Temple's bound by hand for the lowest S level of charges −2, −1, +4 with masses 1, 1, 4

Particles 1, 2 and 3 have charges −2, −1, +4 and masses 1, 1, 4, and move in continuous space. With ħ = 1,
H = p₁²/2 + p₂²/2 + p₃²/8 − 8/r₁ − 4/r₂ + 2/r₁₂,
where r₁ and r₂ are measured from particle 3 and p₃ = −p₁ − p₂.
The S sector has L = 0 and even parity. Its continuum starts at E∞ = −25.6, the 1s energy of the pair (1, 3), whose reduced mass is 0.8. Enclose its lowest level E₁ with a single exponential, relative to the binding energy B = E∞ − E₁.

Bounds are rounded outwards (lower ones down, upper ones up). Gaps and the final percentages come from the printed numbers.

Removing the recoil. Particle 3's kinetic energy and a share of particle 1's attraction form a hydrogenic problem, so p₃²/8 − 1.6/r₁ ≥ −4 × 1.6²/2. That leaves an atom with a fixed centre:
H ≥ H′ = p₁²/2 + p₂²/2 − 6.4/r₁ − 4/r₂ + 2/r₁₂ − 5.12

The next level. Removing the positive term 2/r₁₂ lowers the first levels to −33.6 (1s1s), −27.6 (1s2s), −26.4888… (1s3s) and −26.1 (1s4s). On 1s1s, 1s2s and 1s3s, r₁₂ has the matrix D ≈ [0.45377, −0.12559, −0.053759; −0.12559, 1.5222, −0.45691; −0.053759, −0.45691, 3.3852], and by Cauchy–Schwarz 1/r₁₂ is at least the operator that is D⁻¹ on them and 0 elsewhere (Bazley's projection). Adding 2D⁻¹ to their energies gives [−29.0631, 0.4127, 0.1277; 0.4127, −26.1931, 0.1964; 0.1277, 0.1964, −25.8694], with eigenvalues −29.124, −26.252 and −25.750. 1s4s and the higher states stay put, so, rounding down, E₂ ≥ −26.26. With no level in between, (H − E₁)(H + 26.26) ≥ 0, which is Temple's E₁ ≥ ⟨H⟩ − σ²/(−26.26 − ⟨H⟩) for a state with ⟨H⟩ < −26.26 and variance σ².

An uncorrelated function. Take φ = exp(−6.4r₁ − 0.6r₂), with θᵢ the angle at particle i:
Hφ/φ = −25.825 − 3.25/r₂ + 2/r₁₂ − 0.96 cos θ₃.
Here ⟨1/r₂⟩ = 0.6, ⟨1/r₁₂⟩ ≈ 0.59156 and ⟨cos θ₃⟩ = 0, so ⟨H⟩ ≈ −25.82500 − 1.95000 + 1.18312 = −26.59188, which rounds up to −26.5918. Also ⟨1/r₁₂²⟩ ≈ 0.67774, ⟨1/r₂²⟩ = 0.72, ⟨1/(r₂r₁₂)⟩ = 19296/30625, ⟨cos² θ₃⟩ = 1/3 and ⟨cos θ₃/r₁₂⟩ = 9216/214375. The covariances of 1/r₂, 1/r₁₂ and cos θ₃ are
[0.360, 0.275, 0; 0.275, 0.328, 0.0430; 0, 0.0430, 0.333].
Weighted by the coefficients in Hφ/φ, the diagonal gives 3.80 + 1.31 + 0.31 and the cross terms −3.74, so σ² ≈ 1.68. Subtracting 1.68/0.3318 gives −31.66 ≤ E₁ ≤ −26.5918.

A correlated function. Take φ = exp(−6.4r₁ − 0.6r₂ − 0.05r₁₂):
Hφ/φ = −25.8275 − 3.25/r₂ + 2.1/r₁₂ − 0.32 cos θ₁ − 0.03 cos θ₂ − 0.96 cos θ₃.
Here ⟨1/r₂⟩ ≈ 0.649190, ⟨1/r₁₂⟩ ≈ 0.640275, ⟨cos θ₁⟩ ≈ 0.0922304, ⟨cos θ₂⟩ ≈ 0.983791 and ⟨cos θ₃⟩ ≈ 0.00768587, so ⟨H⟩ ≈ −25.827500 − 2.109868 + 1.344578 − 0.029514 − 0.029514 − 0.007378 = −26.659196, which rounds up to −26.6591. The covariances of 1/r₂, 1/r₁₂, cos θ₁, cos θ₂ and cos θ₃ are
[0.41911, 0.31616, 0.049399, −0.023384, −1.8269e-4; 0.31616, 0.38354, −0.0020638, −0.022014, 0.049399; 0.049399, −0.0020638, 0.33154, −0.0034397, −0.32420; −0.023384, −0.022014, −0.0034397, 0.0041689, −0.0036537; −1.8269e-4, 0.049399, −0.32420, −0.0036537, 0.33349].
Weighted by the coefficients in Hφ/φ, the diagonal gives 4.4268 + 1.6914 + 0.0339 + 0.000004 + 0.3073 and the cross terms −4.6116, so σ² ≈ 1.848. Subtracting 1.848/0.3991 gives −31.29 ≤ E₁ ≤ −26.6591.

For scale, a separate calculation with 91 Hylleraas terms gives −27.58562 ≤ E₁ ≤ −27.58504, whose upper end gives B ≈ 1.99. These are several choices of exp(−αr₁ − βr₂ + γr₁₂), some tuned on a coarse grid:
choice | α, β, γ | E₁ ≤ | σ² | E₁ ≥ | gap/B
hydrogenic | 6.4, 3.2, 0 | −26.785 | 19.3 | −63.6 | 19
tuned for ⟨H⟩ at γ = 0 | 6.4, 2, 0 | −27.499 | 8.647 | −34.48 | 3.5
tuned for Temple at γ = 0 | 6.4, 0.6, 0 | −26.5918 | 1.68 | −31.66 | 2.5
tuned for ⟨H⟩ | 6.4, 2, −0.05 | −27.50 | 9.21 | −34.93 | 3.7
tuned for Temple | 6.4, 0.6, −0.05 | −26.6591 | 1.848 | −31.29 | 2.3
exact cusps | 6.4, 3.2, 1 | −26.649 | 36.04 | −119.3 | 47

One more term, ψ = (1 + t f) exp(−6.4r₁ − 0.6r₂ − 0.05r₁₂), with t chosen for the lower bound:
f | t | E₁ ≤ | σ² | E₁ ≥ | gap/B
r₁₂² | −0.01 | −26.7178 | 2.00 | −31.09 | 2.2
r₁r₂ cos θ₃ | 0.02 | −26.6607 | 1.785 | −31.12 | 2.2
The table leaves out f = r₁₂, (r₁ − r₂)², r₁r₂, r₁, r₂, r₂² and (r₁₂ − r₂), each of which removes under 3% of the lower bound's error. For f = r₁₂², in Lehmann's form, E₁ ≥ −26.26 + ‖(H + 26.26)ψ‖²/⟨ψ|H + 26.26|ψ⟩ ≈ −26.26 − (2.007 + 14.44t + 569.8t²)/(0.3992 − 0.3963t − 51.09t²), which at t = −0.01 is at least −31.09.

Measured from −27.58504, that function's upper bound is 44% of B higher and its lower bound 180% lower, against 300% without repulsion. Bazley's small matrix itself gives E₁ ≥ −29.13, which is 78% lower, and so beats every Temple bound from these one- and two-term functions.